Rydberg blockade on an 8×2 array, at detuning Δ = 3

16 atoms sit on a square grid of spacing 1:
  1  2
  3  4
  5  6
  7  8
  9 10
 11 12
 13 14
 15 16
A radius of 1.2 blockades 22 pairs: 1–2, 1–3, 2–4, 3–4, 3–5, 4–6, 5–6, 5–7, 6–8, 7–8, 7–9, 8–10, 9–10, 9–11, 10–12, 11–12, 11–13, 12–14, 13–14, 13–15, 14–16, 15–16. No such pair may be doubly excited. In units of half the Rabi frequency, H = −Σ σˣᵢ − Δk on the allowed configurations, where k counts excited atoms and Δ = 3. Bound the lowest energy E₀.

Bounds, including those on Hψ/ψ, ⟨k⟩ and the cliques' levels, are rounded outwards (lower ones down, upper ones up). Widths come from the printed bounds.

Keeping the blockade only inside the cliques {1,3}, {2,4}, {5,7}, {6,8}, {9,10}, {11,12}, {13,15}, {14,16} enlarges the space, which can only lower the energy. Each clique is then a superatom whose drive grows as √size, with lowest level −(3 + √(9 + 4×2))/2 > −3.562, so E₀ ≥ −8×3.562 = −28.496.

Off-diagonal elements are ≤ 0, so E₀ ≥ min Hψ/ψ for any ψ > 0 (Barta). The N(k) configurations with k excitations leave at most F(k) atoms free to be excited. Take ψ = 1.78ᵏ. Then Hψ/ψ (last column) is lowest for an excited set that leaves the most free:
k | N | such a set | its free atoms | F | −k/1.78 − 3k − 1.78F ≥
0 | 1 | {} | {1…16} | 16 | −28.48
1 | 16 | {1} | {4…16} | 13 | −26.71
2 | 98 | {1,4} | {5,7…16} | 11 | −26.71
3 | 292 | {1,4,5} | {8…16} | 9 | −26.71
4 | 450 | {1,4,5,8} | {9,11…16} | 7 | −26.71
5 | 360 | {1,4,5,8,9} | {12…16} | 5 | −26.71
6 | 146 | {1,4,5,8,9,12} | {13,15,16} | 3 | −26.72
7 | 28 | {1,4,5,8,9,12,13} | {16} | 1 | −26.72
8 | 2 | {1,4,5,8,9,12,13,16} | {} | 0 | −28.5
So this ψ gives E₀ ≥ −28.50. From above, ψ = 4.9ᵏ weights the rows by N×24.01ᵏ, mostly k = 6 (7.3%), k = 7 (33.8%) and k = 8 (58.0%). The unrounded weights give ⟨k⟩ ≥ 7.490, so E₀ ≤ −(3 + 2/4.9)⟨k⟩ ≤ −25.52.

Now let ψ be any function of k. Barta gives E₀ ≥ −27.12 if every ratio r(k) = ψ(k+1)/ψ(k) has F(k)r(k) ≤ 27.12 − 3k − k/r(k−1). Rounding each down:
  r(0) = 27.12/16 → 1.695
  r(1) = (27.12 − 3 − 1/1.695)/13 → 1.81
  r(2) = (27.12 − 6 − 2/1.81)/11 → 1.819
  r(3) = (27.12 − 9 − 3/1.819)/9 → 1.83
  r(4) = (27.12 − 12 − 4/1.83)/7 → 1.847
  r(5) = (27.12 − 15 − 5/1.847)/5 → 1.882
  r(6) = (27.12 − 18 − 6/1.882)/3 → 1.977
  r(7) = (27.12 − 21 − 7/1.977)/1 → 2.579
and finally 27.12 − 24 − 8/2.579 ≈ 0.018 ≥ 0. This is a tridiagonal eigenproblem with squared off-diagonals (k+1)F(k) = 16, 26, 33, 36, 35, 30, 21, 8. Rayleigh's upper bound replaces F(k) by its mean (k+1)N(k+1)/N(k), giving 16, 2²×98/16 ≈ 24.5, 3²×292/98 ≈ 26.8, 4²×450/292 ≈ 24.7, 5²×360/450 ≈ 20.0, 6²×146/360 ≈ 14.6, 7²×28/146 ≈ 9.40, 8²×2/28 ≈ 4.57.

Barta's and Rayleigh's bounds, each optimized separately, with parameters counted after symmetry and widths relative to the 2.4269 that driving provably gains below −24:
  ψ(k), from the two tridiagonal eigenvalues (8 parameters): [−27.1139, −25.5471], 65%
  a factor per excited atom (4 parameters): [−28.4925, −25.6290], 118%
  × a function of k (11 parameters): [−27.0372, −25.6401], 58%
  × a factor per free atom (15 parameters): [−26.4901, −26.2409], 10%
  × pair factors at distance 2 in the blockade graph (21 parameters): [−26.4699, −26.3019], 6.9%
  eigenvector (all 1393 configurations): [−26.4270, −26.4269]

Eigenvectors also give E₀ ≥ −24.6082 at Δ = 2.75 and −28.2678 at 3.25. By concavity in Δ, the ground state's ⟨k⟩ lies between 4(26.4269 − 24.6082) = 7.2748 and 4(28.2678 − 26.4269) = 7.3636. So a measurement finds one of the 2 maximum independent sets with probability ≥ ⟨k⟩ − 7 ≥ 0.2748 (numerically 0.49).